Cutting planes from counting electrons and coupling spins: 6 electrons in 6 orbitals of [HOO···CH₃···H]⁻ with C 1.52 Å from O5 and 2.27 Å from H8

The reacting complex [HOO···CH₃···H]⁻, with C 1.52 Å from O5 and 2.27 Å from H8, in a straight line. Bond lengths in Å: C–H2 1.08; O5–O6 1.42. We keep 6 electrons in 6 localized RHF/6-31G* orbitals, and freeze the other 22. Filled in the mean field: 1 = σ(C–O5), 2 = σ(O5–O6), 3 = σ(C–H2). Empty: 4 = σ*(O5–O6), 5 = σ*(C–O5), 6 = σ*(C–H2).

H = Σ h_pq E_pq + ½ Σ (pq|rs)(E_pq E_rs − δ_qr E_ps), where E_pq = a_p†a_q + b_p†b_q, and a and b annihilate up and down electrons. Our bounds are for this finite model, defined by these rounded integrals, with h_pq = h_qp, (pq|rs) = (qp|rs) = (rs|pq) and all others zero. Repulsion integrals under 15 were replaced by their mean field. All energies are in millihartree.
h11 = −3267, h22 = −2896, h33 = −2413, h44 = −2193, h55 = −2072, h66 = −1501, h12 = −227, h13 = −112, h14 = −71, h15 = 187, h16 = −11, h23 = 79, h24 = −344, h25 = 39, h26 = 10, h34 = 12, h35 = −102, h36 = −219, h45 = 32, h46 = 29, h56 = −48
(11|11) = 828, (11|22) = 509, (11|33) = 375, (11|44) = 547, (11|55) = 612, (11|66) = 372, (22|22) = 756, (22|33) = 231, (22|44) = 704, (22|55) = 378, (22|66) = 234, (33|33) = 707, (33|44) = 242, (33|55) = 455, (33|66) = 644, (44|44) = 717, (44|55) = 404, (44|66) = 242, (55|55) = 599, (55|66) = 452, (66|66) = 640
(12|12) = 28, (14|14) = 32, (15|15) = 152, (24|24) = 220, (35|35) = 28, (36|36) = 157, (45|45) = 15, (56|56) = 27
(11|12) = 18, (11|13) = 18, (11|15) = −125, (11|23) = −20, (11|24) = 156, (11|35) = 36, (11|36) = 76, (11|56) = 35, (22|12) = 43, (22|14) = 35, (22|15) = −110, (22|16) = −18, (22|24) = −20, (22|26) = 20, (22|34) = −21, (22|35) = 15, (22|36) = 34, (33|15) = 79, (33|16) = 24, (33|24) = 39, (33|25) = −19, (33|26) = −15, (33|34) = 30, (44|12) = 30, (44|14) = 23, (44|15) = −134, (44|16) = −18, (44|24) = 23, (44|26) = 18, (44|34) = −22, (44|35) = 18, (44|36) = 33, (44|56) = 19, (55|24) = 97, (55|25) = −17, (55|36) = 109, (66|15) = 80, (66|16) = 21, (66|24) = 35, (66|25) = −19, (66|26) = −15, (66|34) = 27
(12|14) = 28, (12|45) = −16, (14|45) = −20, (15|16) = 16, (15|24) = −67, (15|36) = 33, (35|56) = 24

How far can a lower bound on the energy E of the lowest singlet be raised by linear inequalities that can be derived by hand, with no new matrix conditions? The variational 2-RDM (two-electron reduced density matrix) lower bound, or bootstrap, is a semidefinite program. Its unknowns are the one- and two-body moments (expectation values), and it minimizes ⟨H⟩ under conditions that the true state meets. The moments that it finds, the minimizer, need not be those of any state. They can be taken real, and averaged over spin rotations. We start with the sum rules ⟨N⟩ = 6, ⟨E_pq N⟩ = 6⟨E_pq⟩ and ⟨S²⟩ = 0, and with ⟨O†O⟩ ≥ 0 for every O that removes two electrons (the P condition), adds two (Q) or moves one (G). At each step we try several further conditions, and keep the cheapest that gains at least two thirds as much as the best.

For orbital 1, say, α1 = a1†a1, β1 = b1†b1, α1′ = 1 − α1, n1 = E11, m1 = 2 − n1, S1 is its spin, and z1, s1 and d1 project on zero, single and double occupation. A configuration lists the number of electrons in each orbital. The upper bound comes from a trial state, here the lowest singlet eigenvector, at −10523.394. Its main configurations, with their weights rounded down, are 222000 96.2%, 202200 1.8%, 220002 0.74%, 022020 0.57%, 112110 0.30%, 121011 0.07%. Numbers are computed in floating point unless they are called proved. Proved bounds are rounded outwards. Unproved energies and gains can be off by 1 in their last digit, as we round them so that they add up. Working uses the printed numbers, an expectation value given without working uses the unrounded moments, and a 0 may be a small number rounded.

Step 1. P, Q and G give −10526.813, which leaves a gap of 3.419. We show a few of the moments, rounded, in units of 10⁻⁴. We mostly pick ones that differ a lot from the trial state's, or that a test below depends on.
moment | meaning | trial state | minimizer
d4 | σ*(O5–O6) doubly occupied | 193 | 204
m2m3 | holes in σ(O5–O6) times holes in σ(C–H2) | 8 | 244
m3n4 | holes in σ(C–H2) times electrons in σ*(O5–O6) | 8 | 265
m3n5 | holes in σ(C–H2) times electrons in σ*(C–O5) | 21 | 132
m3n6 | holes in σ(C–H2) times electrons in σ*(C–H2) | 316 | 343
S1·S4 | spin correlation of σ(C–O5) and σ*(O5–O6) | 2 | 14
E51² | a pair from σ(C–O5) to σ*(C–O5) | −1541 | −1664
Against the trial state, the minimizer changes the terms of H that move no electrons by +5.15. Among the others, it saves most on moving a pair from σ(C–O5) to σ*(C–O5) (−1.87), then two electrons from σ(C–O5) and σ(O5–O6) to σ*(O5–O6) and σ*(C–O5) (−1.27), then a pair from σ(C–O5) to σ*(O5–O6) (−1.04).
With K = n4 + n5 + n6 electrons excited, ⟨K(K − 1)⟩/⟨K⟩ would be 1 for double excitations alone. It is 1.04 in the trial state and 2.07 in the minimizer, whose excitations come in larger bunches.

To find the numbered tests, we scan thousands of simple inequalities at the minimizer, and pick a few that it breaks, favouring short ones with a large estimated gain. For contrast, we sometimes add one that it meets.

(1) The spin of σ(C–O5) can couple to σ*(O5–O6) only while that holds one electron, and S1·S4 is −¾ in a singlet and ¼ in a triplet. So S1·S4 ≤ ¼ s4.
⟨¼ s4 − S1·S4⟩ = ¼(35) − 14 = −5.25, which is impossible. The trial state gives 6.4. Mixing in 5.25/11.65 ≈ 45% of the trial state would repair it, so alone it can close at most that much of the gap.

(2) X = α5 + α6 − α3′ takes integer values, so X(X − 1) ≥ 0.
⟨½X(X − 1)⟩ = ⟨α3′ − α3′α5 − α3′α6 + α5α6⟩ = 93 − 33 − 87 + 15 = −12, which is impossible. The trial state gives 0.2.

A condition's cost is its number of Lagrange multipliers: one for an equation or inequality, and r(r + 1)/2 for each spin block with r rows, which makes 2034 for P, Q and G. Its gain is the rise in the bound when we add it and solve again.
condition | cost | gain
(1) alone | 1 | 0.011
(2) alone | 1 | 0.300
(1) and (2) | 2 | 0.324
(2) for every choice of orbitals | 20 | 0.325
(1) for every choice of orbitals | 30 | 0.011
We keep (2) alone, and the gap falls to 3.119.

Step 2.
moment | meaning | trial state | minimizer
m2m3 | holes in σ(O5–O6) times holes in σ(C–H2) | 8 | 251
m3n4 | holes in σ(C–H2) times electrons in σ*(O5–O6) | 8 | 266
m3n5 | holes in σ(C–H2) times electrons in σ*(C–O5) | 21 | 133
S5·S6 | spin correlation of σ*(C–O5) and σ*(C–H2) | −1 | 10
E41E52 | electrons from σ(C–O5) to σ*(O5–O6) and from σ(O5–O6) to σ*(C–O5) | −473 | −277
⟨K(K − 1)⟩/⟨K⟩ is 2.12, against 1.04 in the trial state.

(3) X = β5 + α6 − α3′ takes integer values, so X(X − 1) ≥ 0.
⟨½X(X − 1)⟩ = ⟨α3′ − α3′β5 − α3′α6 + β5α6⟩ = 94 − 33 − 88 + 21 = −6, which is impossible. The trial state gives 0.9.

(4) W = S1·S6 − 3 S5·S6 vanishes unless σ*(C–H2) has an unpaired electron. If only orbital 1 has one too, W ≥ −¾, and if only 5 has, W ≥ −¾. If both have, W is −½ in the quartet and ½ ± ½√13 in the doublets. So, rounding down, W ≥ −(11/8) s6.
⟨(11/8) s6 + S1·S6 − 3 S5·S6⟩ = (11/8)(14) + (−10) − 3(10) = −20.75, which is impossible. The trial state gives 14.8. So alone it can close at most 20.75/35.55 ≈ 58% of the gap.

(5) An orbital that is empty or doubly occupied acts as a spin ½ (Anderson's pseudospin), which adding a pair flips. W = ¼[(n1 − 1)(n3 − 1) + (E13² + E31²)] is a product of the pseudospins of σ(C–O5) and σ(C–H2). It is ¼ or −¾ if neither is singly occupied, and otherwise 0. So W ≤ ¼(1 − s1).
⟨¼(1 − s1) − W⟩ = ⟨¼ m3 + ½ z1 − ¼ m1m3 − ½ E31²⟩ = ¼(188) + ½(80) − ¼(127) − ½(43) ≈ 34, so it holds. The trial state gives 60.

condition | cost | gain
(3) alone | 1 | 0.109
(4) alone | 1 | 0.015
(1) alone | 1 | 0.024
(5) for every choice of orbitals | 30 | 0.000
(1) for every choice of orbitals | 30 | 0.057
(3) for every choice of orbitals | 60 | 0.120
(4) for every choice of orbitals | 120 | 0.041
The last addition has raised the gain of (1) for every choice of orbitals from 0.011 to 0.057. We keep (3) alone, and the gap falls to 3.010.

Step 3. The unit is now 10⁻⁵.
moment | meaning | trial state | minimizer
d4 | σ*(O5–O6) doubly occupied | 1927 | 2042
m2m3 | holes in σ(O5–O6) times holes in σ(C–H2) | 76 | 2529
m3n4 | holes in σ(C–H2) times electrons in σ*(O5–O6) | 82 | 2656
m3n6 | holes in σ(C–H2) times electrons in σ*(C–H2) | 3156 | 3474
E41E52 | electrons from σ(C–O5) to σ*(O5–O6) and from σ(O5–O6) to σ*(C–O5) | −4728 | −2673
⟨K(K − 1)⟩/⟨K⟩ is 2.11, against 1.04 in the trial state.

(6) X = α4 + α6 − α3′ takes integer values, so X(X − 1) ≥ 0.
⟨½X(X − 1)⟩ = ⟨α3′ − α3′α4 − α3′α6 + α4α6⟩ = 934 − 665 − 880 + 564 = −47, which is impossible. The trial state gives 25.7. So alone it can close at most 47/72.7 ≈ 65% of the gap.

(7) W = S2·S4 − S1·S4 vanishes unless σ*(O5–O6) has an unpaired electron. If only orbital 2 has one too, W ≥ −¾, and if only 1 has, W ≥ −¼. If both have, W is 0 in the quartet and ±½√3 in the doublets. So, rounding down, W ≥ −⅞ s4.
⟨⅞ s4 + S2·S4 − S1·S4⟩ = ⅞(356) + (−239) − 147 = −74.5, which is impossible. The trial state gives 27. So alone it can close at most 74.5/101.5 ≈ 73% of the gap.

condition | cost | gain
(6) alone | 1 | 0.014
(7) alone | 1 | 0.021
(6) and (7) | 2 | 0.036
(6) for every choice of orbitals | 20 | 0.014
(1) for every choice of orbitals | 30 | 0.015
(7) for every choice of orbitals | 120 | 0.021
(4) for every choice of orbitals | 120 | 0.018
We keep (6) and (7), and the gap falls to 2.974.

One more scan finds no promising inequality that differs much from the earlier tests, so we stop.

Erdahl's T1 condition is ⟨O†O + OO†⟩ ≥ 0 for any sum O of products of three annihilators. The three-body terms cancel. T2 is like T1, but for products of a creator followed by two annihilators. T2′ extends T2 by letting each of its two squares add its own single annihilators, on any of the same orbitals, to O.
These three additions cost 4, and close 13% of the gap. Leaving out each addition in turn would lose 0.102, 0.103 and 0.036. For comparison, P, Q and G would leave 0.693 with all of T1 at a cost of 2695, or 0.035 with all of T2′ at a cost of 30201. On top of all of T2′, our inequalities would add next to nothing.

For the conditions that we kept, the Lagrange multipliers write H as a constant plus terms with nonnegative expectation values (a sum-of-squares certificate, too long to print). Rounding them and the trial state, checking in exact arithmetic and rounding the result outwards proves −10526.369 ≤ E ≤ −10523.394.
Evaluating the certificate in the trial state shows where the remaining gap is, rounded so as to add up: 0.522 in P, 0.559 in Q, 1.829 in G, 0.007 in (2), 0.028 in (3) and 0.029 in (6) and (7).